A particle in a heptomino

· A · ·
· B · ·
C D E F
G · · ·

A to G are unit squares. Bound the lowest eigenvalue λ of the continuum −∇² in the lettered region, with ψ = 0 on its walls. Which shared edges matter most to the lower bound?

Bounds are rounded outwards (lower ones down, upper ones up). Gaps and losses come from the printed bounds.

Enlarging the region lowers λ, so the enclosing 4×4 box gives λ ≥ π²(1/16 + 1/16) ≥ 1.233. Rounding it into a disc of the same area 7 also lowers it (Faber–Krahn), so λ ≥ 2.4048²π/7 ≥ 2.595. Along a wall-to-wall chord of length ℓ, the kinetic energy is at least π²/ℓ² per unit probability. Summed over the axis-parallel chords through a point, 1/ℓ² is 1/16 + 1/9 = 25/144 in D; 1/16 + 1/4 = 5/16 in C; 1/16 + 1 = 17/16 in E and F; 1/9 + 1 = 10/9 in A and B; 1/4 + 1 = 5/4 in G. So λ ≥ 25π²/144 ≥ 1.713.

The inscribed 4×1 rectangle CDEF gives λ ≤ 17π²/16 ≤ 10.49. A better trial state mixes the normalized ground states of three rectangles, each extended by zero: u₁ on CDEF (4×1, level 10.49), u₂ on ABD (1×3, level 10.97) and u₃ on CG (1×2, level 12.34). Where they overlap, (∫uᵢuⱼ, ∫∇uᵢ·∇uⱼ) is (0.207, 0.356) for u₁u₂; (0.144, 0.445) for u₁u₃. These are rounded to the safe side, and ψ = 10u₁ + 8u₂ + 3u₃ has ∫ψ² ≥ 214.76 and ∫|∇ψ|² ≤ 1945.8, so λ ≤ 9.061.

Hersch's method gives each shared edge its own number p, and adds p∫ψ² over that edge to the energy on one side and −p∫ψ² on the other, which changes nothing in total. Each square then separates into intervals with these Robin coefficients at their ends (∞ at walls), and λ is at least the lowest square's level. The table gives each interval's two coefficients and its ground state, with rounded constants and coordinates measured within the square, and adds up the exact levels, each rounded down.

square | x ends: ground state | y ends: ground state | level ≥
A | (∞, ∞): sin(πx) | (−1.9, ∞): sinh(1.80(1−y)) | 9.86 − 3.24 = 6.62
B | (∞, ∞): sin(πx) | (−1.8, 1.9): sinh(1.80(1−y) + 1.8) | 9.86 − 3.24 = 6.62
C | (∞, −0.4): sin(1.26x) | (1.9, ∞): sin(2.27(1−y)) | 1.59 + 5.14 = 6.73
D | (0.4, 1.8): cos(1.26x − 0.31) | (∞, 1.8): sin(2.25y) | 1.59 + 5.04 = 6.63
E | (−1.8, 1.9): sinh(1.80(1−x) + 1.8) | (∞, ∞): sin(πy) | −3.24 + 9.86 = 6.62
F | (−1.9, ∞): sinh(1.80(1−x)) | (∞, ∞): sin(πy) | −3.24 + 9.86 = 6.62
G | (∞, ∞): sin(πx) | (∞, −1.9): sinh(1.80y) | 9.86 − 3.24 = 6.62

Hence λ ≥ 6.62, set by A, B, E, F and G. Subdividing tightens this. Each row below uses the optimal p on its grid for the lower bound, and Rayleigh–Ritz with piecewise biquadratic functions for the upper one. Graded parts grow as 1:3:5:… from both ends.

parts per side | numbers p | functions | lower | upper | gap/upper | time
1 | 6 | 13 | 6.66 | 7.92 | 16% | 10 ms
2 equal | 40 | 81 | 7.00 | 7.79 | 10% | 20 ms
4 equal | 192 | 385 | 7.33 | 7.71 | 4.9% | 30 ms
8 equal | 832 | 1665 | 7.51 | 7.69 | 2.3% | 80 ms
8 graded | 832 | 1665 | 7.587 | 7.668 | 1.1% | 80 ms
16 graded | 3456 | 6913 | 7.641 | 7.666 | 0.33% | 0.4 s

The certificate's 6.62 closes 79% of the gap between Faber–Krahn's 2.595 and the upper bound 7.666.

The undivided squares give 6.667 with optimal p. Here one edge at a time is held at p = 0, a plain Neumann cut, and the others are re-optimized.

edge | size of its best p | λ ≥ | loss
B–D | 1.79 | 4.973 | 1.694
C–G | 1.89 | 5.732 | 0.935
D–E | 1.79 | 5.869 | 0.798
C–D | 0.43 | 6.269 | 0.398
A–B | 1.89 | 6.616 | 0.051
E–F | 1.89 | 6.645 | 0.022

The largest p, 1.89 at A–B (tied with two others), isn't the most needed: its two squares hold 14% of the best trial state, and those of B–D hold 69%.